Two-electron density-matrix bounds for H₂SiN⁻ with Si–N at 1.9 Å, (12e, 10o)

The model geometry is planar C2v, with these bond lengths in Å: Si–N 1.60; each Si–H 1.54. Angle: H1–Si–H2 101°. From there Si–N is set to 1.9 Å, the pieces moving rigidly. H is the Coulomb Hamiltonian of 12 electrons in the 10 natural orbitals of a ¹A₁ CASSCF/cc-pVDZ solution, with 6 inner orbitals (4 a₁, 1 b₁, 1 b₂) kept full. This finite model is defined by its integrals in double precision, and its lower bounds say nothing about the continuum.

Orbitals (C2v labels; main atomic weights; outer means beyond the valence shells):
1 (b₂): σ(Si–H); H 1s 65%, Si 3p 34%
2 (a₁): σ(Si–H); H 1s 49%, Si 3s 38%
3 (a₁): N 2s
4 (b₂): mixed; N 2p 84%, Si 3p 9%
5 (a₁): σ(Si–N); N 2p 57%, Si 3p 20%
6 (b₁): π(Si–N); Si 3p 51%, N 2p 48%
7 (b₁): π*(Si–N); N 2p 52%, Si 3p 47%
8 (a₁): σ*(Si–N); N 2p 40%, Si 3s 29%
9 (b₂): σ*(Si–H); Si 3p 36%, N 2p 15%, non-valence 35%
10 (a₁): outer N s

The determinant Φ with occupations |2222220000⟩ lies at −344.3618 hartree. E is H's lowest singlet eigenvalue, in millihartree (mEh) from there, and −E will be called the correlation energy. How closely does each positivity condition bound E, and what does it forbid?

Energy bounds are rounded outwards (lower ones down, upper ones up). The gaps and percentages that follow come from the printed numbers, and are rounded down where marked ≥.

⟨H⟩ is linear in the one- and two-electron density matrices (the moments), so its minimum under conditions that every state obeys is a lower bound, here certified in interval arithmetic. The minimizing moments are called the optimum. With annihilators a, occupations n = a†a and their total N, ⟨B†B⟩ ≥ 0 for any linear combination B of monomials aa (D), a†a† (Q) or a†a (G). For aaa (T1) or a†aa (T2), the three-electron terms cancel in ⟨B†B + BB†⟩ ≥ 0. The moments are spin-invariant, and obey the sum rules ⟨X(N − 12)⟩ = ⟨XS_z⟩ = 0 for X = 1 or a†a. So the 12 electrons form 21 singlet and 45 triplet pairs, and the 8 holes 10 and 18. The 821 distinct moments fill blocks of these sizes.
operators | A₁ | A₂ | B₁ | B₂
D, Q, spin 0 | 24 | 6 | 10 | 15
D, Q, spin 1 | 14 | 6 | 10 | 15
G, spin 0 | 38 | 12 | 20 | 30
G, spin 1 | 38 | 12 | 20 | 30
T1, spin 1/2 | 105 | 60 | 70 | 95
T1, spin 3/2 | 30 | 30 | 26 | 34
T2, spin 1/2 | 320 | 180 | 212 | 288
T2, spin 3/2 | 135 | 90 | 96 | 129

H couples Φ by V = 147 mEh to a function with occupations |2222202000⟩ that lies Δ = 392 above it, so those two alone reach about Δ/2 − √(V² + Δ²/4) = −49. Full CI (3,644 ¹A₁ functions) gives a state Ψ with the leading weights |2222220000⟩ 0.869, |2222202000⟩ 0.045, |2222111100⟩ 0.021, |2221211010⟩ 0.012, |2221120110⟩ 0.010, |2222020200⟩ 0.0093 and occupations 1.999, 1.998, 1.982, 1.948, 1.934, 1.856, 0.149, 0.069, 0.051, 0.012. Ψ proves E ≤ −171.741 and is numerically exact, so a lower bound's gap to that is its own slack. Among cheaper upper bounds, CISD (104 functions) gives −150, CISDT (487 functions) gives −153.0 and CISDTQ (1,457 functions) gives −170.51.

In the ladder, Pauli caps each spin orbital at one electron. An eigenvalue is the least value of a condition's mean square over B with coefficients of norm 1, and the last column has those below −10⁻⁵ of the next two conditions, at each optimum.
conditions | E ≥ | gap | gap over −E | seconds | eigenvalues
D | −12728 | 12556.259 | 7311% | 0.8 | Q −4.9, G −30
D+Pauli | −9146 | 8974.259 | 5225% | 0.6 | Q −1.0, G −9.5
DQ | −1260 | 1088.259 | 634% | 0.8 | G −2.1, T1 −0.40
DG | −218.7 | 46.959 | 27% | 1.0 | Q −0.11, T1 −0.11
DQG | −190.83 | 19.089 | 11% | 1.3 | T1 −0.0097, T2 −0.016
DQG+T1 | −183.26 | 11.519 | 6.7% | 3.0 | T2 −0.0076
DQG+T2 | −173.118 | 1.377 | 0.80% | 22 | –
DQG+T1+T2 | −173.118 | 1.377 | 0.80% | 18 | –

D alone lets orbital 2 [σ(Si–H)] hold 5.85 electrons, and Pauli closes 29% of the D gap.

The D+Pauli optimum violates Q, for example on orbital 1 [σ(Si–H)]. For B = a†₁↑a†₁↓, B†B = (1−n₁↑)(1−n₁↓) = 1 − n₁↑ − n₁↓ + n₁↑n₁↓ has the rounded mean 0.000 in Ψ, but −0.984 in that optimum. In all, Q closes 88% of the D+Pauli gap. Imposing this inequality alone gives E ≥ −8663, or 6.1% of the gain from Q.

The DQ optimum violates G, for example on orbitals 8 [σ*(Si–N)], 9 [σ*(Si–H)] and 10 [outer N s]. Take B₁ = a†₈↑a₉↑ and B₂ = a†₉↓a₁₀↓.
rounded mean of | Ψ | DQ
B₁†B₁ = (1−n₈↑)n₉↑ = n₉↑ − n₈↑n₉↑ | 0.022 | 0.017
B₂†B₂ = (1−n₉↓)n₁₀↓ = n₁₀↓ − n₉↓n₁₀↓ | 0.005 | −0.031
B₁†B₂ = a†₉↑a₈↑a†₉↓a₁₀↓ = a†₉↑a†₉↓a₁₀↓a₈↑ | −0.001 | 0.103
The last column's −0.031 for B₂ is already impossible, and the cross term makes it worse. For B = B₁ − B₂, ⟨B†B⟩ = 0.017 − 0.031 − 2×0.103 = −0.220, against 0.029 in Ψ. In all, G closes 98% of the DQ gap. Imposing this 2×2 block alone gives E ≥ −1257, or 0.3% of the gain from G. All of G on these 3 orbitals gives E ≥ −1254, or 0.6% of that gain.

The DG optimum violates Q, for example on orbitals 6 [π(Si–N)] and 7 [π*(Si–N)]. Take B₁ = a†₇↑a†₇↓ and B₂ = a†₆↑a†₆↓.
rounded mean of | Ψ | DG
B₁†B₁ = (1−n₇↑)(1−n₇↓) = 1 − n₇↑ − n₇↓ + n₇↑n₇↓ | 0.906 | 0.869
B₂†B₂ = (1−n₆↑)(1−n₆↓) = 1 − n₆↑ − n₆↓ + n₆↑n₆↓ | 0.052 | 0.045
B₁†B₂ = a₇↓a₇↑a†₆↑a†₆↓ = a†₆↑a†₆↓a₇↓a₇↑ | −0.213 | −0.239
In the last column the cross term's size exceeds the Cauchy–Schwarz limit √(0.869×0.045) = 0.198. For B = B₁ + 3B₂, ⟨B†B⟩ = 0.869 + 9×0.045 − 6×0.239 = −0.160, against 0.096 in Ψ. In all, Q closes 59% of the DG gap. Imposing this 2×2 block alone gives E ≥ −218.4, or 1.1% of the gain from Q. All of Q on these 2 orbitals gives E ≥ −218.2, or 1.8% of that gain.

The DQG optimum violates T1, for example on orbitals 3 [N 2s], 6 [π(Si–N)] and 7 [π*(Si–N)]. Take B₁ = a₆↑a₃↓a₃↑ and B₂ = a₇↓a₇↑a₆↑ (braces are anticommutators).
rounded mean of | Ψ | DQG
{B₁†, B₁} = n₃↑n₃↓n₆↑ + (1−n₃↑)(1−n₃↓)(1−n₆↑) = 1 − n₃↑ − n₃↓ − n₆↑ + n₃↑n₃↓ + n₃↑n₆↑ + n₃↓n₆↑ | 0.9172 | 0.9125
{B₂†, B₂} = n₆↑n₇↑n₇↓ + (1−n₆↑)(1−n₇↑)(1−n₇↓) | 0.0045 | 0.0013
{B₁†, B₂} = [n₆↑ + (1−n₆↑)]a†₃↑a†₃↓a₇↓a₇↑ = a†₃↑a†₃↓a₇↓a₇↑ | −0.0396 | −0.0635
In the last column the cross term's size exceeds the Cauchy–Schwarz limit √(0.9125×0.0013) = 0.0344. For B = B₁ + 10B₂, ⟨B†B + BB†⟩ = 0.9125 + 100×0.0013 − 20×0.0635 = −0.2275, against 0.5752 in Ψ. In all, T1 closes 40% of the DQG gap. Imposing this 2×2 block alone gives E ≥ −190.78, or 0.7% of the gain from T1. All of T1 on these 3 orbitals gives E ≥ −190.76, or 0.9% of that gain.

The DQG optimum violates T2, for example on orbitals 5 [σ(Si–N)], 6 [π(Si–N)] and 7 [π*(Si–N)]. Take B₁ = a†₅↑a₇↑a₆↑ and B₂ = a†₅↓a₇↓a₆↑.
rounded mean of | Ψ | DQG
{B₁†, B₁} = (1−n₅↑)n₆↑n₇↑ + n₅↑(1−n₆↑)(1−n₇↑) = n₅↑ − n₅↑n₆↑ − n₅↑n₇↑ + n₆↑n₇↑ | 0.0080 | 0.0057
{B₂†, B₂} = (1−n₅↓)n₆↑n₇↓ + n₅↓(1−n₆↑)(1−n₇↓) | 0.0114 | 0.0030
{B₁†, B₂} = −[n₆↑ + (1−n₆↑)]a†₅↓a†₇↑a₇↓a₅↑ = −a†₅↓a†₇↑a₇↓a₅↑ | −0.0036 | −0.0071
In the last column the cross term's size exceeds the Cauchy–Schwarz limit √(0.0057×0.0030) = 0.0041. For B = B₁ + B₂, ⟨B†B + BB†⟩ = 0.0057 + 0.0030 − 2×0.0071 = −0.0055, against 0.0122 in Ψ. In all, T2 closes 93% of the DQG gap. Imposing this 2×2 block alone gives E ≥ −190.80, or 0.2% of the gain from T2. All of T2 on these 3 orbitals gives E ≥ −190.74, or 0.5% of that gain.

The DQG+T1 optimum violates T2, for example on orbitals 4 [mixed], 5 [σ(Si–N)], 6 [π(Si–N)] and 8 [σ*(Si–N)]. Take B₁ = a†₄↓a₅↑a₄↑, B₂ = a†₆↓a₆↑a₅↑ and B₃ = a†₈↓a₈↑a₅↑.
rounded mean of | Ψ | DQG+T1
{B₁†, B₁} = n₄↑(1−n₄↓)n₅↑ + (1−n₄↑)n₄↓(1−n₅↑) = n₄↓ − n₄↑n₄↓ + n₄↑n₅↑ − n₄↓n₅↑ | 0.0118 | 0.0116
{B₂†, B₂} = n₅↑n₆↑(1−n₆↓) + (1−n₅↑)(1−n₆↑)n₆↓ | 0.0110 | 0.0093
{B₃†, B₃} = n₅↑n₈↑(1−n₈↓) + (1−n₅↑)(1−n₈↑)n₈↓ | 0.0070 | 0.0067
{B₁†, B₂} = −[n₅↑ + (1−n₅↑)]a†₄↑a†₆↓a₆↑a₄↓ = −a†₄↑a†₆↓a₆↑a₄↓ | 0.0039 | 0.0063
{B₁†, B₃} = −[n₅↑ + (1−n₅↑)]a†₄↑a†₈↓a₈↑a₄↓ = −a†₄↑a†₈↓a₈↑a₄↓ | −0.0018 | −0.0040
{B₂†, B₃} = [n₅↑ + (1−n₅↑)]a†₆↑a†₈↓a₈↑a₆↓ = a†₆↑a†₈↓a₈↑a₆↓ | 0.0032 | 0.0054
For B = B₁ − B₂ + B₃, the last column gives ⟨B†B + BB†⟩ = 0.0116 + 0.0093 + 0.0067 − 2×0.0063 − 2×0.0040 − 2×0.0054 = −0.0038, against 0.0120 in Ψ. In all, T2 closes 88% of the DQG+T1 gap. Imposing this 3×3 block alone gives E ≥ −183.20, or 0.6% of the gain from T2. All of T2 on these 4 orbitals gives E ≥ −183.19, or 0.7% of that gain.

The optima's moments, here and above, are uncertified. In this selection, n with no arrow counts both spins, and S is an orbital's spin.
rounded mean of | Ψ | DQG+T1+T2 | DQG+T1 | DQG | DQ
n₁ | 1.999 | 1.999 | 1.997 | 1.997 | 1.863
n₂ | 1.998 | 1.998 | 1.997 | 1.996 | 1.953
n₃ | 1.982 | 1.982 | 1.980 | 1.976 | 1.751
n₄ | 1.948 | 1.946 | 1.934 | 1.933 | 1.519
n₅ | 1.934 | 1.932 | 1.926 | 1.926 | 1.545
n₆ | 1.856 | 1.855 | 1.850 | 1.838 | 1.463
n₇ | 0.149 | 0.151 | 0.166 | 0.177 | 0.612
n₈ | 0.069 | 0.072 | 0.079 | 0.079 | 0.527
n₉ | 0.051 | 0.053 | 0.058 | 0.059 | 0.492
n₁₀ | 0.012 | 0.012 | 0.014 | 0.018 | 0.277
a†₇↑a†₇↓a₆↓a₆↑ | −0.213 | −0.212 | −0.218 | −0.227 | −0.482
a†₈↑a†₈↓a₅↓a₅↑ | −0.105 | −0.107 | −0.107 | −0.098 | −0.323
a†₉↑a†₉↓a₄↓a₄↑ | −0.092 | −0.094 | −0.099 | −0.100 | −0.420
S₅·S₈ | −0.019 | −0.018 | −0.022 | −0.022 | 0.011
S₆·S₇ | −0.018 | −0.017 | −0.018 | −0.015 | 0.010

So −173.118 ≤ E ≤ −171.741. CISD provably holds at least 150/190.83 ≥ 78.6% of the correlation energy by DQG, and 150/173.118 ≥ 86.6% by DQG+T1+T2.